⁹⁴Pd in the p1/2–g9/2 shell model with a contact force, spin 0

⁹⁴Pd is modelled as eight protons and ten neutrons outside an inert ⁷⁶Sr core, in the finite basis of the orbits 1p1/2 and 0g9/2 at ε = 0 and 0.9 MeV. They interact only through the contact force −C b³ δ(r₁ − r₂), for oscillator orbitals of length b, with C = 120 MeV for pairs of isospin 0 and 80 MeV for isospin 1. Bound E, the lowest of the 40 levels with spin I = 0 and either parity.

Bounds are rounded outwards (lower ones down, upper ones up). Gaps come from the printed numbers.

Diagonal elements of the interaction V, in MeV:
p1/2–p1/2, J = 0, 1: −1.44, −2.16
p1/2–g9/2, J = 4, 5: −1.53, −0.83 (T = 0) and 0, −0.46 (T = 1)
g9/2–g9/2, J = 0…9: −3.83, −2.96, −0.93, −1.28, −0.48, −1.04, −0.29, −1.15, −0.15, −2.08
Between J = 0 pairs in p1/2, g9/2, V ≈ [−1.44, −1.14; −1.14, −3.83].

Average over all determinants of protons (p1/2)² (g9/2)⁶, neutrons (p1/2)² (g9/2)⁸. Pair counts times means of the unrounded V, isospin 0 then 1, are 3·(−2.161) + 3·(−1.441) for p1/2–p1/2, 14·(−1.146) + 42·(−0.255) for p1/2–g9/2 and 26.4·(−1.566) + 64.6·(−0.425) for g9/2–g9/2. With Σε = 12.6, this centroid, taken without regard to spin, is −93.76.

H is the sum over 153 pairs of V + (ε₁ + ε₂)/17, whose lowest eigenvalues, with their (J, T), are at least −4.194 (0⁺, 1), −3.464 (1⁺, 0), −1.978 (9⁺, 0), −1.550 (1⁺, 0), −1.475 (4⁻, 0), −1.180 (3⁺, 0) and −1.041 (7⁺, 0). So E ≥ 153·(−4.194) ≥ −641.69. By Yang's bound one pair state holds at most 18·8/(2·24) = 3 pairs, so filling the multiplets gives E ≥ 9·(−4.194) + 9·(−3.464) + 57·(−1.978) + 9·(−1.550) + 27·(−1.475) + 21·(−1.180) + 21·(−1.041) ≥ −282.09.

Minimizing ⟨H⟩ over two-body density matrices that obey necessary conditions gives a lower bound. Coupled to good angular momentum, the matrix has 18 entries, with ⟨I²⟩ = 0 and ⟨T²⟩ ≥ 2. D, Q and G require ⟨O†O⟩ ≥ 0 for O = aa, a†a† and a†a, and T1 and T2 require ⟨O†O + OO†⟩ ≥ 0 for a†a†a† and a†a†a, in blocks labelled by the rank, parity and isospin of O. Where a row's optimum clearly violates a block not yet imposed, one is named. The last row gives up isospin averaging, to fix exactly Z = 8 valence protons.
conditions | blocks, largest size | E ≥ | gap | violated eigenvalue | time
D | 14, 2 | −451.65 | 2928% | G(1⁺, 0): −33 | 10 ms
DQ | 28, 2 | −133.76 | 238% | G(1⁺, 0): −1.5 | 20 ms
DG | 38, 2 | −110.71 | 43% | Q(1⁺, 0): −0.30 | 30 ms
DQG | 52, 2 | −109.03 | 29% | T2(3/2⁻, 1/2): −0.12 | 40 ms
+T1 | 93, 5 | −109.03 | 29% | T2(3/2⁻, 1/2): −0.12 | 80 ms
+T2 | 140, 16 | −105.96 | 3.2% | – | 0.2 s
+sharp Z | 156, 32 | −105.78 | 1.7% | – | 0.5 s
From above, diagonalization in the better parity sector (1,122 states, 0.3 s) gives −105.58. So −105.78 ≤ E ≤ −105.58 MeV, with the lower bound from the +sharp Z row, whose own certificate isn't printed. Gaps to that upper bound are shares of 11.82 MeV, the trial state's gain below the centroid.

In the trial state, the DQG certificate's squares make up its gap of 3.45 MeV (G 69%, Q 31%). Of its 24 G blocks, these matter most. Listed, from unrounded values, are the lowest eigenvalue at the DQ optimum, the MeV lost if the block is dropped, its squares' value in the trial state, and the main transitions in its leading square (where that is well determined).
block | eigenvalue | loss | value | transitions
(5⁻, 0) | −0.79 | 2.1 | 0.17 | 51% p1/2→g9/2, 49% g9/2→p1/2
(1⁺, 0) | −1.50 | 1.6 | 0.07 | –
(3⁺, 0) | −0.25 | 1.0 | 0.04 | 100% g9/2→g9/2
(1⁺, 1) | −0.39 | 0.67 | 1.11 | 79% g9/2→g9/2, 21% p1/2→p1/2
(5⁺, 0) | −0.38 | 0.57 | 0.25 | 100% g9/2→g9/2
(0⁺, 1) | −0.07 | 0.22 | 0.69 | 52% g9/2→g9/2, 48% p1/2→p1/2
(7⁺, 0) | −0.40 | 0.024 | 0.03 | 100% g9/2→g9/2

The orbits' occupations (uncertified), and the number of pairs in the fullest J = 0 isotriplet:
optimum | p1/2 | g9/2 | pairs
DQ | 2.50 | 15.50 | 11.33
DQG | 2.97 | 15.03 | 4.06
+T1 | 2.97 | 15.03 | 4.06
+T2 | 2.76 | 15.24 | 3.96
diagonalization | 2.83 | 15.17 | 4.07

The lowest level of each of these spins, with the same H, has these two lower bounds and upper bound:
I | DQG | +T2, proton number fixed exactly | E ≤
0 | −109.03 | −105.78 | −105.58
2 | −108.93 | −105.64 | −102.83
4 | −108.71 | −105.32 | −101.76
6 | −108.35 | −104.80 | −101.47
8 | −107.87 | −104.08 | −101.47
10 | −107.26 | −103.12 | −98.92
These figures can't order I = 2 against I = 0. Above the I = 0 level, I = 4 lies at 0.26 to 4.02, I = 6 lies at 0.78 to 4.31 and I = 8 lies at 1.50 to 4.31 MeV, and I = 10 lies above it too.